Conditions for an energy difference from 2-RDM bounds: 7 electrons in 5 orbitals of nitrogen dioxide with its N–O3 bond stretched to 1.85 Å

Nitrogen dioxide (NO₂, SMILES O=N[O], with its heavy atoms numbered from the left), with its N–O3 bond stretched from 1.18 to 1.85 Å. It lies in the xy plane. Bond lengths in Å: O1–N 1.18. We keep 7 electrons in 5 localized ROHF/cc-pVDZ orbitals of the doublet, and freeze the other 16. Filled in the mean field: 1 = sp(N), 2 = π(O1–N), 3 = πz(O1–N). Half filled: 4 = π*(O1–N). Empty: 5 = πz*(O1–N).

H = Σ h_pq E_pq + ½ Σ (pq|rs)(E_pq E_rs − δ_qr E_ps), where E_pq = a_p†a_q + b_p†b_q, and a and b annihilate up and down electrons. Our bounds are for this finite model, defined by these rounded integrals, with h_pq = h_qp, (pq|rs) = (qp|rs) = (rs|pq) and all others zero. All energies are in millihartree.
h11 = −3782, h22 = −3719, h33 = −3708, h44 = −3310, h55 = −3480, h12 = 1, h14 = −93, h24 = 65, h35 = 73
(11|11) = 750, (11|22) = 413, (11|33) = 426, (11|44) = 550, (11|55) = 565, (22|22) = 637, (22|33) = 573, (22|44) = 513, (22|55) = 528, (33|33) = 612, (33|44) = 482, (33|55) = 566, (44|44) = 545, (44|55) = 530, (55|55) = 618
(12|12) = 26, (13|13) = 30, (14|14) = 87, (15|15) = 80, (23|23) = 25, (24|24) = 149, (25|25) = 16, (34|34) = 14, (35|35) = 176, (45|45) = 23
(11|12) = 5, (11|14) = 15, (11|24) = −140, (11|35) = −155, (22|12) = −5, (22|14) = 13, (22|24) = 93, (22|35) = 80, (33|12) = −3, (33|14) = 13, (33|24) = 63, (33|35) = 74, (44|12) = −10, (44|14) = 31, (44|24) = −44, (44|35) = −41, (55|12) = −3, (55|14) = 22, (55|24) = −21, (55|35) = −37
(12|14) = −46, (12|24) = 2, (12|35) = −1, (13|15) = −48, (13|23) = −1, (13|25) = 1, (13|34) = 3, (13|45) = −5, (14|24) = −14, (14|35) = −9, (15|23) = 1, (15|25) = −3, (15|34) = −5, (15|45) = 9, (23|25) = 8, (23|34) = 5, (23|45) = 18, (24|35) = 132, (25|34) = 15, (25|45) = −4, (34|45) = −5

Let Δ be the energy of the lowest singlet with 6 electrons less that of the lowest doublet with 7, which is an ionization energy within these orbitals. The difference of two lower bounds only estimates Δ. A rigorous window takes each lower bound against the other state's upper bound, so its width is the sum of the two gaps. Which conditions narrow it? The variational 2-RDM (two-electron reduced density matrix) lower bound, or bootstrap, is a semidefinite program. Its unknowns are the one- and two-body moments (expectation values), and it minimizes ⟨H⟩ under conditions that the true state meets. The moments that it finds, the minimizer, need not be those of any state. They can be taken real, and averaged over spin rotations and the changes of orbitals' signs that leave H unchanged. For an open shell, averaging over rotations makes the program smaller but the bound weaker. We start with the sum rules ⟨N⟩ = 7, ⟨E_pq N⟩ = 7⟨E_pq⟩ and ⟨S²⟩ = ¾ for the doublet, or ⟨N⟩ = 6, ⟨E_pq N⟩ = 6⟨E_pq⟩ and ⟨S²⟩ = 0 for the singlet, and with ⟨O†O⟩ ≥ 0 for every O that removes two electrons (the P condition), adds two (Q) or moves one (G). At each step we try further conditions, going on to larger ones, up to a limit, if none gains much. We shortlist them by their results, and from that list keep for both states the cheapest that narrows the window at least half as much as the best. Where a cost differs between the states we give the larger.

For orbital 1, say, α1 = a1†a1, β1 = b1†b1, α1′ = 1 − α1, n1 = E11, m1 = 2 − n1, q1 = n1 − 1, S1 is its spin, and z1, s1 and d1 project on zero, single and double occupation. Numbers are computed in floating point unless they are called proved. Proved bounds are rounded outwards. Unproved energies and gains can be off by 1 in their last digit, as we round them so that they add up. Working uses the printed numbers, an expectation value given without working uses the unrounded moments, and a 0 may be a small number rounded.

The upper bounds come from trial states. Their main configurations are given as the number of electrons in each orbital, with their weights rounded down.
With 7 electrons, the lowest doublet eigenvector is at −15468.415, with 22210 93.5%, 22012 2.8%, 21121 2.5%, 02212 0.30%, 22111 0.24%, 21022 0.21%.
With 6 electrons, the lowest singlet eigenvector is at −15055.290, with 22200 89.1%, 21111 3.1%, 22002 2.5%, 20220 1.8%, 21210 1.5%, 02220 0.36%.
They put Δ at 413.125.

Step 1. P, Q and G leave gaps of 4.013 and 7.918. So the difference of the two lower bounds has an error of −3.905, and the window on Δ has width 11.931.

We look at the doublet. We show a few of the moments, rounded, in units of 10⁻⁴. We mostly pick ones that differ a lot from the trial state's, or that a test below depends on.
moment | meaning | trial state | minimizer
n5 | electrons in πz*(O1–N) | 981 | 1207
q4 | excess electrons in π*(O1–N) | 290 | 211
S2·S3 | spin correlation of π(O1–N) and πz(O1–N) | −48 | −137
S3·S4 | spin correlation of πz(O1–N) and π*(O1–N) | −18 | 38
E42 | an electron from π(O1–N) to π*(O1–N) | −184 | −171
E54² | a pair from π*(O1–N) to πz*(O1–N) | −6 | −294
E52E43 | electrons from π(O1–N) to πz*(O1–N) and from πz(O1–N) to π*(O1–N) | 665 | 233
Against the trial state, the minimizer changes the terms of H that move no electrons by +6.47. Among the others, it saves most on moving two electrons from π(O1–N) and πz(O1–N) to π*(O1–N) and πz*(O1–N) (−6.29).

To find the numbered tests, we scan thousands of simple inequalities at the minimizer, and pick a few that it breaks, favouring short ones with a large estimated gain.

(1) An orbital that is empty or doubly occupied acts as a spin ½ (Anderson's pseudospin), which adding a pair flips. W = ¼[(n4 − 1)(n5 − 1) − (E45² + E54²)] is a product of the pseudospins of π*(O1–N) and πz*(O1–N). It is ¼ or −¾ if neither is singly occupied, and otherwise 0. So W ≤ ¼(1 − s4).
⟨¼(1 − s4) − W⟩ = ⟨¼ + ¼ q4 − ¼ s4 − ¼ q4n5 + ½ E54²⟩ = 2500 + ¼(211) − ¼(9668) − ¼(293) + ½(−294) = −84.5, which is impossible. The trial state gives 68. Mixing in 84.5/152.5 ≈ 55% of the trial state would repair it, so alone it can close at most that much of the gap.

We look at the singlet.
moment | meaning | trial state | minimizer
d5 | πz*(O1–N) doubly occupied | 317 | 412
m1n5 | holes in sp(N) times electrons in πz*(O1–N) | 174 | 448
m3n5 | holes in πz(O1–N) times electrons in πz*(O1–N) | 1455 | 1793
n4n5 | electrons in π*(O1–N) times electrons in πz*(O1–N) | 418 | 786
E42E53 | electrons from π(O1–N) to π*(O1–N) and from πz(O1–N) to πz*(O1–N) | −3257 | −3503
Against the trial state, the minimizer changes the terms of H that move no electrons by +11.71. Among the others, it saves most on moving two electrons from π(O1–N) and πz(O1–N) to π*(O1–N) and πz*(O1–N) (−7.07), then a pair from πz(O1–N) to πz*(O1–N) (−5.84), then a pair from π(O1–N) to π*(O1–N) (−4.82).

(2) X = α3′ + β4 − α5 takes integer values, so X(X − 1) ≥ 0.
⟨½X(X − 1)⟩ = ⟨α5 + α3′β4 − α3′α5 − β4α5⟩ = 583 + 165 − 519 − 246 = −17, which is impossible. The trial state gives 41. So alone it can close at most 17/58 ≈ 29% of the gap.

Erdahl's T2 condition is ⟨O†O + OO†⟩ ≥ 0 for any sum O of products of a creator followed by two annihilators. The three-body terms cancel.
(3) This tests the amplitude for moving two electrons from πz(O1–N) and π*(O1–N) to π(O1–N) and πz*(O1–N) with the T2 operators u = b5†a4a5, v = b2†a3a5 and w = b3†a2a5, writing (u,v) for ⟨u†v + vu†⟩.
(u,u) = ⟨α4α5β5′ + α4′α5′β5⟩ = ⟨β5 + α4α5 − α4β5 − α5β5⟩ = 583 + 147 − 246 − 412 = 72
(v,v) = ⟨β2′α3α5 + β2α3′α5′⟩ = ⟨α3′ − β2′α3′ + β2′α5 − α3′α5⟩ = 522 − 153 + 168 − 519 = 18
(w,w) = ⟨α2β3′α5 + α2′β3α5′⟩ = ⟨α2′ − α2′β3′ − α2′α5 + β3′α5⟩ = 506 − 153 − 100 + 377 = 630
(u,v) = ⟨−a3†b5†b2a4⟩ = 31
(u,w) = ⟨−a2†b5†b3a4⟩ = −264
(v,w) = ⟨−a3†b3†b2a2⟩ = −28
For O = 5u − 2v + 2w, (O,O) = 25(72) + 4(18) + 4(630) − 20(31) + 20(−264) − 8(−28) = −1284, which is impossible. The trial state gives 204.

T1 is like T2, but for products of three annihilators. T2′ extends T2 by letting each of its two squares add its own single annihilators, on any of the same orbitals, to O. Braces limit O to some orbitals. Three sets in braces give the orbitals for each of O's three factors. Doublet or quartet limits O to that spin.
A condition's cost is its number of Lagrange multipliers: one for an equation or inequality, and r(r + 1)/2 for each spin block with r rows, which makes 1000 for P, Q and G. Its gain is the rise in the bound when we add it and solve again.
To search for good orbitals for a type of condition, we estimate the gains of many choices for one state, solve with up to three of the most promising, and list the best for that state. Other candidates may just take the orbitals of a numbered test. In all we solve with 24 conditions, and list 12.
condition | cost | doublet's gain | singlet's gain | error | width
(1) alone | 1 | 0.152 | 0.000 | −4.057 | 11.779
(3) alone | 1 | 0.000 | 0.734 | −3.171 | 11.197
(2) alone | 1 | 0.000 | 0.033 | −3.872 | 11.898
(3) with any coefficients | 6 | 0.137 | 0.795 | −3.247 | 10.999
T1 on {1,2,4} | 37 | 0.000 | 0.230 | −3.675 | 11.701
T2′ on {4,5} | 81 | 0.110 | 0.000 | −4.015 | 11.821
T2′ on {1,4} | 81 | 0.001 | 0.028 | −3.878 | 11.902
T2 on {1,2,4}†{2}{3,5} | 99 | 0.000 | 0.471 | −3.434 | 11.460
T1 on {3,5}{3,5}{1,2,4,5} | 111 | 0.198 | 0.474 | −3.629 | 11.259
T1 on {2,3}{2,3}{1,3,4,5} | 111 | 0.000 | 0.434 | −3.471 | 11.497
T1 on {1,3,4,5} | 220 | 0.678 | 0.368 | −4.215 | 10.885
quartet T2 on {1,2,3,4}†{1,3,5}{2,3,5} | 300 | 0.331 | 1.886 | −2.350 | 9.714
We keep quartet T2 on {1,2,3,4}†{1,3,5}{2,3,5}, and the gaps become 3.682 and 6.032.

Step 2. The singlet has the larger gap.
moment | meaning | trial state | minimizer
m3 | holes in πz(O1–N) | 909 | 1036
n5 | electrons in πz*(O1–N) | 989 | 1146
z3 | πz(O1–N) empty | 277 | 326
E42E53 | electrons from π(O1–N) to π*(O1–N) and from πz(O1–N) to πz*(O1–N) | −3257 | −3627
E53E24 | electrons from πz(O1–N) to πz*(O1–N) and from π*(O1–N) to π(O1–N) | 1138 | 1322

The negative eigenvalues of the whole T1 matrix, over spin orbitals, add up to −400 in those units, with most weight on products of the orbitals 145 (14%), 245 (12%), 345 (11%) and 244 (10%). Those of T2 add up to −2761, led by 3†14 (5%), 5†35 (5%), 5†45 (4%) and 2†15 (4%).

(4) This tests the amplitude for moving two electrons from πz(O1–N) and π*(O1–N) to π(O1–N) and πz*(O1–N) with the T2 operators u = b3†a3a4, v = b2†a3a5 and w = b3†a2a5.
(u,u) = ⟨α3β3′α4 + α3′β3α4′⟩ = ⟨α3′ − α3′β3′ − α3′α4 + β3′α4⟩ = 518 − 326 − 91 + 142 = 243
(v,v) = ⟨β2′α3α5 + β2α3′α5′⟩ = ⟨α3′ − β2′α3′ + β2′α5 − α3′α5⟩ = 518 − 146 + 150 − 511 = 11
(w,w) = ⟨α2β3′α5 + α2′β3α5′⟩ = ⟨α2′ − α2′β3′ − α2′α5 + β3′α5⟩ = 496 − 146 − 97 + 346 = 599
(u,v) = ⟨−a5†b3†b2a4⟩ = 45
(u,w) = ⟨a2†a5†a4a3⟩ = −389
(v,w) = ⟨−a3†b3†b2a2⟩ = −46
For O = 5u − 3v + 3w, (O,O) = 25(243) + 9(11) + 9(599) − 30(45) + 30(−389) − 18(−46) = −627, which is impossible. The trial state gives 281. So alone it can close at most 627/908 ≈ 69% of the gap.

We can ask that a few orbitals have a positive reduced density matrix, with only the electron numbers and spins that the other orbitals can complete. Its higher moments are new unknowns, shared with any other condition on those orbitals.
We solve with 19 conditions, and list 9.
condition | cost | doublet's gain | singlet's gain | error | width
(4) alone | 1 | 0.000 | 0.095 | −2.255 | 9.619
(4) with any coefficients | 6 | 0.000 | 0.098 | −2.252 | 9.616
T2′ on {1,4} | 81 | 0.003 | 0.000 | −2.353 | 9.711
T1 on {2,3,4,5} | 220 | 0.292 | 0.007 | −2.635 | 9.415
T2 on {2,3,5}†{3,4}{4,5} | 276 | 0.255 | 0.106 | −2.499 | 9.353
T2 on {2,3}†{4,5}{2,3,5} | 308 | 0.116 | 0.352 | −2.114 | 9.246
density matrix of {2,3,4,5} | 475 | 3.154 | 5.031 | −0.473 | 1.529
T2′ on {2,3,5}†{2,5}{2,4,5} | 573 | 0.065 | 0.468 | −1.947 | 9.181
T2 on {2,3,5}†{4,5}{2,3,4,5} | 786 | 0.438 | 0.571 | −2.217 | 8.705
We keep the density matrix of {2,3,4,5}, and the gaps become 0.528 and 1.001.

Step 3. The singlet has the larger gap. The unit is now 10⁻⁵.
moment | meaning | trial state | minimizer
m1 | holes in sp(N) | 1996 | 2184
z1 | sp(N) empty | 804 | 872
m1n4 | holes in sp(N) times electrons in π*(O1–N) | 2245 | 2576
E51² | a pair from sp(N) to πz*(O1–N) | −11517 | −12372
E41E24 | electrons from sp(N) to π*(O1–N) and from π*(O1–N) to π(O1–N) | −1660 | −2344

(5) This tests the amplitude for moving an electron from sp(N) to π(O1–N) with the T2 operators u = b1†a1a4, v = b1†a2a4 and w = b1†a3a5.
(u,u) = ⟨α1β1′α4 + α1′β1α4′⟩ = ⟨α1′ − α1′β1′ − α1′α4 + β1′α4⟩ = 1092 − 872 − 738 + 550 = 32
(v,v) = ⟨β1′α2α4 + β1α2′α4′⟩ = ⟨α2′ − β1′α2′ + β1′α4 − α2′α4⟩ = 4485 − 89 + 550 − 4336 = 610
(w,w) = ⟨β1′α3α5 + β1α3′α5′⟩ = ⟨α3′ − β1′α3′ + β1′α5 − α3′α5⟩ = 4588 − 92 + 503 − 4454 = 545
(u,v) = ⟨−a2†a1 + a2†a1β1′ + a2†a1α4⟩ = −700 + 138 + 727 = 165
(u,w) = ⟨a3†a5†a4a1⟩ = 95
(v,w) = ⟨a3†a5†a4a2⟩ = −106
For O = 5u − v − w, (O,O) = 25(32) + 610 + 545 − 10(165) − 10(95) + 2(−106) = −857, which is impossible. The trial state gives 486.

We solve with 16 conditions, and list 9.
condition | cost | doublet's gain | singlet's gain | error | width
T2 on {1}†{4,5}{1,2,3} | 99 | 0.008 | 0.013 | −0.468 | 1.508
density matrices of {1,2,3} and {1,2,4} | 182 | 0.141 | 0.122 | −0.492 | 1.266
T2 on {1}†{1,2,3}{1,4,5} | 189 | 0.011 | 0.029 | −0.455 | 1.489
T1 on {1,2,4,5} | 220 | 0.000 | 0.000 | −0.473 | 1.529
T2′ on {1,2,4} | 606 | 0.033 | 0.084 | −0.422 | 1.412
doublet T2 on {1,2,4}†{3,5}{1,2,4} | 666 | 0.015 | 0.110 | −0.378 | 1.404
all of T1 | 875 | 0.032 | 0.107 | −0.398 | 1.390
quartet T2 | 1275 | 0.173 | 0.410 | −0.236 | 0.946
doublet T2 on {1,2,4}†{1,2,5}{1,2,3,4} | 1830 | 0.041 | 0.129 | −0.385 | 1.359
We keep quartet T2, and the gaps become 0.355 and 0.591.

For comparison, P, Q and G would leave 3.033 and 5.001 with all of T1 at a cost of 875, or 0.256 and 1.637 with all of T2′ at a cost of 10455.

For the member of the multiplet with Sz = S, which S₊ annihilates, instead of the average over rotations, P, Q and G alone would cost 2795 and leave an energy gap of 1.411 for the doublet.

For the conditions that we kept, the Lagrange multipliers write H as a constant plus terms with nonnegative expectation values (a sum-of-squares certificate, too long to print). Rounding them and the trial states, checking in exact arithmetic and rounding the result outwards proves −15468.771 ≤ E(doublet) ≤ −15468.415 and −15055.882 ≤ E(singlet) ≤ −15055.289.
So 412.533 ≤ Δ ≤ 413.482.